Klein–Gordon levels of a pion bound to a hollow Ni nucleus, from both sides

In the continuum in three dimensions (ħ = c = 1, unit mass), (E − V)²ψ = (1 − ∇²)ψ with V = −0.204/2.6 for r < 2.6 and −0.204/r beyond. This models a fixed nucleus with Z = 28, with rounded parameters and no other forces, and mc² is taken as 139.6 MeV. Bound the lowest positive E for ℓ = 0, ℓ = 1 and ℓ = 2. Errors are relative to the binding energy 1 − E.

Bounds are rounded outwards (lower ones down, upper ones up). Errors come from the printed numbers.

In each sector, and for any φ(r), completing a square gives 1 − ∇² ≥ M = 1 + φ′ + (2ℓ + 2)φ/r − φ². A solution needs (E − V)² ≥ M somewhere, and V ≤ 0, so E ≥ inf L with L = V + √M. From above, a trial energy E < 1 is at or above the level once ⟨(E − V)²⟩ ≥ 1 + ⟨p²⟩ in some state, so any reduced radial function u gives E ≤ ⟨V⟩ + √(1 + ⟨p²⟩ − ⟨V²⟩ + ⟨V⟩²). From a simple start, and with coefficients from convex optimization, each step adds the term that does best and can be rounded and proved in interval arithmetic, with near ties going to the shorter formula. A few of the others, picked by rank, are compared with it, using unrounded and uncertified optima. The tables give L at a few radii, the lower bound's error, and the time to round and prove it. Errors are measured from the middle of a validated node count's interval.

Take ℓ = 0. As V ≥ −0.204/r, N = ½ + √(0.25 − 0.041616) ≈ 0.956491 gives E ≥ N/√(N² + 0.041616) ≥ 0.9780 (23%).
1. With φ = 0.208, M = 0.416/r + 0.956736 and L ≥ 0.9781, tightest at r ≈ 2.6 and ∞.
2. Adding r e^(−r) removes 57% of the error. That gain would be 65% as large with r/√(4 + r²) and 16% with r/√(400 + r²). With φ = 0.1912 − 0.34r e^(−r), M = 0.3824/r + 0.96344256 − 1.02e^(−r) + 0.470016r e^(−r) − 0.1156r²e^(−2r) and L ≥ 0.9804, tightest at r ≈ 2.6 and 9.0.
A node count gives 0.98210558 < E < 0.98210559.
step | L(1) | L(4) | L(7.6) | L(13) | L(20) | error | time
1 | 1.0932 | 0.9789 | 0.9789 | 0.9787 | 0.9785 | 22% | 20 ms
2 | 0.9836 | 0.9854 | 0.9806 | 0.9807 | 0.9810 | 9.5% | 0.1 s
u = r e^(−0.16r) has ⟨p²⟩ = 16/625 = 0.0256, ⟨V⟩ ≈ −0.030113 and ⟨V²⟩ ≈ 0.001248, so the root is about 1.012551 and E ≤ 0.98244 (1.9%). u = r e^(−0.187√(r² + 9)) has ⟨p²⟩ ≈ 0.02825236, ⟨V⟩ ≈ −0.03175202 and ⟨V²⟩ ≈ 0.00133741, so the root is about 1.01386545 and E ≤ 0.9821135 (0.044%). The Schrödinger level, near 0.982363 with its rest mass, is too high by about 1.4%.

Take ℓ = 1. As V ≥ −0.204/r, N = ½ + √(2.25 − 0.041616) ≈ 1.986063 gives E ≥ N/√(N² + 0.041616) ≥ 0.9947661 (0.10%).
1. With φ = 0.1055, M = 0.422/r + 0.98886975 and L ≥ 0.99441, tightest at r = ∞.
2. Adding r/(1 + r²) removes 98% of the error. That gain would be 99% as large with 1/(1 + r). With φ = 0.10216 + 0.0146r/(1 + r²), M = 0.40864/r + 0.9895633344 + 0.073/(1 + r²) − 0.002983072r/(1 + r²) − 0.02941316r²/(1 + r²)² and L ≥ 0.9947653, tightest at r ≈ 20.
A node count gives 0.994771453 < E < 0.994771454.
step | L(6) | L(13) | L(23) | L(35) | L(60) | error | time
1 | 0.99518 | 0.99492 | 0.99473 | 0.99463 | 0.99455 | 6.9% | 10 ms
2 | 0.9947788 | 0.9947662 | 0.9947654 | 0.9947658 | 0.9947665 | 0.12% | 0.1 s
u = r² e^(−0.1r) has ⟨p²⟩ = 0.01, ⟨V⟩ ≈ −0.01019559 and ⟨V²⟩ ≈ 0.00013778, so the root is about 1.00497073 and E ≤ 0.9947752 (0.072%). u = r^2.01 e^(−0.103r) has ⟨p²⟩ ≈ 0.010503787, ⟨V⟩ ≈ −0.010448924 and ⟨V²⟩ ≈ 0.000144439, so the root is about 1.005220636 and E ≤ 0.99477172 (0.0051%).

Take ℓ = 2. As V ≥ −0.204/r, N = ½ + √(6.25 − 0.041616) ≈ 2.9916629 gives E ≥ N/√(N² + 0.041616) ≥ 0.9976831724 (0.000071%).
1. With φ = 0.0705, M = 0.423/r + 0.99502975 and L ≥ 0.99751, tightest at r ≈ 2.6 and ∞.
2. Adding r/(4 + r²) removes 99.5% of the error. That gain would be 99.8% as large with r/(2 + r). With φ = 0.06798 + 0.0117r/(4 + r²), M = 0.40788/r + 0.9953787196 + 0.0819/(4 + r²) − 0.001590732r/(4 + r²) − 0.02353689r²/(4 + r²)² and L ≥ 0.99768232, tightest at r ≈ 44.
3. Adding r/(25 + r²) removes 96% of the error. That gain would be 99% as large with e^(−0.5r). With φ = 0.0680319 + 0.01342r/(4 + r²) − 0.00507r/(25 + r²), φ′ + 6φ/r = 0.4081914/r + 0.01342(28 + 5r²)/(4 + r²)² − 0.02535(35 + r²)/(25 + r²)² and L ≥ 0.997683139, tightest at r ≈ 38.
A node count gives 0.9976831740 < E < 0.9976831741.
step | L(20) | L(32) | L(49) | L(71) | L(100) | error | time
1 | 0.99786 | 0.99774 | 0.99767 | 0.99762 | 0.99759 | 7.5% | 20 ms
2 | 0.99768839 | 0.99768292 | 0.99768237 | 0.99768295 | 0.99768369 | 0.037% | 0.1 s
3 | 0.997683334 | 0.997683143 | 0.997683143 | 0.997683147 | 0.997683148 | 0.0015% | 0.2 s
u = r³ e^(−0.068r) has ⟨p²⟩ = 0.004624, ⟨V⟩ ≈ −0.0046239986 and ⟨V²⟩ ≈ 0.0000256574, so the root is about 1.0023072004 and E ≤ 0.997683202 (0.0012%).

Without the node counts, the best bounds above put the steps from one of these levels to the next between 1.76 and 2.01 MeV, and between 0.40643 and 0.40723 MeV.